An exciton moving across a magnetic field

An electron and a hole with mass ratio m_h/m_e = 3 have pseudomomentum K = 0.4 across a field B = 0.2, which puts their guiding centres K/B = 2 apart. In units with reduced mass and Coulomb coupling 1, their relative motion has H = ½(p + A)² + 0.00375(x − 2)² + 0.00375y² − 1/r, with A = (−0.05y, 0.05x, 0). Enclose E, the second level with odd parity under z → −z, in the 3D continuum.

Bounds, including intermediate ones, are rounded outwards (lower ones down, upper ones up). Gaps and percentages come from the printed numbers.

Expanded, H = H₀ − 1/r with H₀ = ½p² + 0.005ρ² − 0.015x + 0.05L_z + 0.015, where ρ² = x² + y². Its normal modes have Ω⁴ − 0.025Ω² + 5.625e-5 = 0, or Ω = 0.05 and 0.15, and motion along z is free. So its spectrum in the sector starts at E₀ = 0.1.

Giving 0.285p² to the attraction puts its level n = 3 at −(1/18)/0.57. Then H₀ − 0.285p² has Ω⁴ − 0.0136Ω² + 3.240e-6 = 0, or Ω = 0.015574 and 0.11557; and a classical minimum of −0.011875, so it's at least 0.05369. Together, E ≥ −0.04378.

To prove E ≥ ε, show that H − ε has at most one negative eigenvalue. For a share t of the kinetic energy, write H − ε = [t(p² + λ²)/2 − 1/r] + W. The bracket is diagonal in the Sturmians, which are Coulomb functions with the common exponent λ and ⟨1/r⟩ = 1. Its entries are tλn − 1, with n = radial nodes + ℓ + 1, so only the first few are negative. If W ≥ 0, then W ≥ WP(PWP)⁻¹PW for any projector P (Aronszajn), and with P on a few Sturmians that leaves a finite matrix.

Now P takes all Sturmians with n ≤ N. The upper bound is Rayleigh–Ritz's in the same shells, with its own λ, and both are checked in interval arithmetic.
N | functions | λ | t | lower | upper | gap/binding | seconds, given λ
3 | 4 | 0.65 | 0.42 | −0.022 | 0.055 | 0.92 | 0.03
4 | 10 | 0.65 | 0.38 | −0.006 | 0.038 | 0.53 | 0.03
6 | 35 | 0.65 | 0.33 | 0.0087 | 0.0211 | 0.15 | 0.03
8 | 84 | 0.65 | 0.31 | 0.0141 | 0.0175 | 0.041 | 0.08
11 | 220 | 0.8 | 0.22 | 0.01596 | 0.01639 | 0.0051 | 0.5
15 | 560 | 0.8 | 0.22 | 0.016220 | 0.016256 | 4.3e-4 | 1
The binding energy obeys 0.083744 ≤ E₀ − E ≤ 0.083780, and relative gaps use its lower end. The earlier lower bound falls short of the best upper one by 72% (shared kinetic energy).

Keeping only the lowest angular momenta, at N = 11 and the same λ, with t searched afresh:
max ℓ | its weight in ψ at N = 15 (uncertified) | lower | upper
1 | 0.1977 | −0.064 | 0.108
2 | 0.5365 | −0.027 | 0.044
3 | 0.1291 | −0.007 | 0.033
4 | 0.0874 | 0.004 | 0.0227
5 | 0.0256 | 0.0109 | 0.0200

The best Ritz function's moments (uncertified) are ⟨1/r⟩ ≈ 0.175, ⟨x²⟩ ≈ 11.1, ⟨y²⟩ ≈ 6.56, ⟨z²⟩ ≈ 44.9, ⟨x⟩ ≈ 1.99 and ⟨L_z⟩ ≈ −0.863.

Other levels, bounded the same way:
sector | level | lower | upper | level − E ≥ | ≤
even in z | 1 | −0.475822 | −0.475807 | −0.492078 | −0.492027
odd in z | 1 | −0.075304 | −0.075303 | −0.091560 | −0.091523

Varying K/B, which leaves E₀ the same:
K/B | binding at least | at most
0.2 | 0.081853 | 0.081877
1.2 | 0.083213 | 0.083298
2 | 0.083744 | 0.083780
2.6 | 0.08327 | 0.08345
So the binding energy isn't monotonic in it.